Temple's bound with a proved gap for a C₈H₈ non-Kekulé diradical with one square in the Hubbard model

The molecule is C₈H₈, with the SMILES [CH2]C1=CC([CH2])=C1C=C. Its eight carbons, numbered in that order, have one π orbital each, and the eight bonds are 1–2–3–4–5, 6–7–8, 2–6 and 4–6. The Hamiltonian is H = −t Σ hᵢⱼ + U Σ nᵢ↑nᵢ↓, where hᵢⱼ = Σσ (c†ᵢσ cⱼσ + h.c.) hops along a bond. Here t = 1 and U = 0.75, so energies are in units of t.

With eight π electrons and total spin 0, this finite lattice model has 1,764 multiplets, with energies E₀ ≤ E₁ ≤ …. We bound E₀ from both sides, using only products of the Hamiltonian with vectors.

Bounds are rounded outwards: lower ones (including Temple's ρ) down, and upper ones (the mean energies) up. Differences and percentages come from the printed numbers.

Temple's inequality says that a state with mean energy m and variance σ² gives E₀ ≥ m − σ²/(ρ − m), provided that m < ρ ≤ E₁. It follows from ⟨(H − E₀)(H − ρ)⟩ ≥ 0. A Ritz value for E₁ is an upper bound, so it can't serve as ρ. But the repulsion is positive, so no level Eⱼ falls as U grows, and at U = 0 all are known. The Hückel levels are ±2.3583, ±1.1994, ±1 and 0 (twice). Listing their occupations from the lowest up, the free singlets begin:

level | occupations | energy
E₀–E₂ | 22211, 2222, 22202 | −9.1154
E₃–E₆ | 222101, 222011, 22112, … | −8.1154
E₇–E₁₀ | 2221001, 2220101, 21212, … | −7.9160
E₁₁–E₁₆ | 222002, 221111, 221201, … | −7.1154

The free E₁ gives ρ = −9.116, but at U = 0.75 the best trial state has m = −7.751448, which is above it. So start from E₁₁ ≥ −7.116 and raise U in steps, with the start and the steps planned from the numerical low spectrum up to the final U. Eⱼ ≥ x means that at most j levels lie below x, so finding i of them in a window under x leaves at most j − i below the window, there and at all larger U. Residuals verify each value to 10⁻⁴ (0.01 s in all, without the planning).

U | known | eigenvalues found below that | conclusion
0.35 | E₁₁ ≥ −7.116 | −7.1473, −7.1826, −7.1845, −7.2987, −7.3335, −7.3376, −7.4014, −7.5384 | E₃ ≥ −7.539
0.75 | E₃ ≥ −7.539 | −7.5434, −7.6824 | E₁ ≥ −7.683

So ρ = −7.683 is valid at U = 0.75, whereas such a chain from E₃ or E₇ is estimated to end near −8.23 or −8.14. The trial states are Lanczos vectors grown from the best combination of the three lowest free singlets, which has Σ⟨nᵢ↑nᵢ↓⟩ = 1.953, and so m ≈ −9.1154 + 0.75×1.953. The tridiagonal matrix begins with −7.65, −2.89, −1.93, −0.12, 1.15 on its diagonal and 0.61, 2.20, 2.97, 3.54 beside it. Lehmann's bound is Temple's for the vector of the same Krylov space that makes it highest. Widths are shares of the 0.101 that m gains in all.

Lanczos steps | m ≥ E₀ | σ² | ρ − m | Temple | width | Lehmann | width
0 | −7.650 | 0.376 | −0.033 | no bound | – | no bound | –
1 | −7.728 | 0.0765 | 0.045 | −9.43 | 1685% | −9.20 | 1457%
2 | −7.743 | 0.0285 | 0.060 | −8.22 | 472% | −8.08 | 334%
3 | −7.7488 | 0.0105 | 0.0658 | −7.91 | 160% | −7.86 | 110%
4 | −7.750 | 0.00393 | 0.067 | −7.809 | 58% | −7.788 | 38%
6 | −7.7512 | 0.000827 | 0.0682 | −7.764 | 13% | −7.7580 | 6.7%
8 | −7.75142 | 0.000093 | 0.06842 | −7.7528 | 1.4% | −7.75235 | 0.92%
10 | −7.751448 | 0.0000105 | 0.068448 | −7.75161 | 0.16% | −7.75156 | 0.11%

Taking E₀ ≈ −7.751448, after three steps the upper bound is off by 0.0026 and Temple's by 0.16. The inequality allows the admixed states to sit at ρ, 0.0684 above E₀, while their typical excitation energy σ²/(m − E₀) is 0.0105/0.0026 ≈ 4.0. Temple's last bound is −7.75161, and Lehmann's best gives −7.75156 ≤ E₀ ≤ −7.751448. This singlet is nondegenerate, with the next at least 0.068448 higher.